Lowest level of a tetromino with repulsive, hard and free walls

A · ·
B C D

In the union of these 4 unit squares, a particle has the energy ∫|∇ψ|² + ∮αψ², so that ∂ψ/∂n + αψ = 0 on the boundary. Here α = 0 (free, or Neumann) along the bottom of BCD; α = ∞ (hard, ψ = 0) along the right of A; and α = 0.5 on every other wall. Bound the lowest eigenvalue λ, in the continuum. Which shared edges matter most to the lower bound?

Bounds are rounded outwards (lower ones down, upper ones up). Gaps and losses come from the printed bounds.

Along a straight run of squares, the energy per unit probability is at least the lowest level of an interval with the same length and end coefficients.

direction | runs | length | α at the ends | level ≥
along x | A | 1 | 0.5, ∞ | 3.373
along x | BCD | 3 | 0.5, 0.5 | 0.264
along y | AB | 2 | 0, 0.5 | 0.185
along y | C, D | 1 | 0, 0.5 | 0.426

No square's two runs are cheaper than B's, so slicing gives λ ≥ 0.449.

From above, try a piecewise bilinear ψ with these corner values:

 1  0  ·  ·
 4  0 17 15
 5 13 20 19

Summed over A to D, ∫|∇ψ|² = (60 + 462 + 1348 + 88)/6 = 979/3 and ∫ψ² = (84 + 1284 + 6274 + 11386)/36 = 4757/9. The integral of ψ² is 2012/3 where α = 0.5. So λ ≤ 5955/4757 ≤ 1.252.

Hersch's method gives each shared edge its own number p, and adds p∫ψ² over that edge to the energy on one side and −p∫ψ² on the other, which changes nothing in total. Each square then separates into intervals with these Robin coefficients at their ends (α at walls), and λ is at least the lowest square's level. The table gives each interval's two coefficients and its ground state, with rounded constants and coordinates measured within the square, and adds up the exact levels, each rounded down.

square | x ends: ground state | y ends: ground state | level ≥
A | (0.5, ∞): sin(1.84(1−x)) | (−1.52, 0.5): cosh(1.59(1−y) + 0.33) | 3.373 − 2.521 = 0.852
B | (0.5, −0.44): sinh(0.396x + 1.1) | (0, 1.52): cos(0.992y) | −0.157 + 0.984 = 0.827
C | (0.44, 0.02): cos(0.636x − 0.60) | (0, 0.5): cos(0.653y) | 0.404 + 0.426 = 0.830
D | (−0.02, 0.5): cos(0.635x + 0.031) | (0, 0.5): cos(0.653y) | 0.403 + 0.426 = 0.829

Hence λ ≥ 0.827, set by B. Subdividing tightens this. Each row below uses the optimal p on its grid for the lower bound, and Rayleigh–Ritz with piecewise biquadratic functions for the upper one. Graded parts grow as 1:3:5:… from both ends.

parts per side | numbers p | functions | lower | upper | gap/upper | time
1 | 3 | 24 | 0.831 | 1.046 | 21% | 6 ms
2 equal | 22 | 80 | 0.864 | 1.012 | 15% | 10 ms
4 graded | 108 | 288 | 0.909 | 0.979 | 7.2% | 20 ms
8 graded | 472 | 1088 | 0.935 | 0.966 | 3.2% | 50 ms
16 graded | 1968 | 4224 | 0.947 | 0.961 | 1.5% | 0.2 s

The undivided squares give 0.8310 with optimal p. Here one edge at a time is held at p = 0, a plain Neumann cut, and the others are re-optimized.

edge | size of its best p | λ ≥ | loss
A–B | 1.53 | 0.5419 | 0.2891
B–C | 0.44 | 0.6118 | 0.2192
C–D | 0.02 | 0.8169 | 0.0141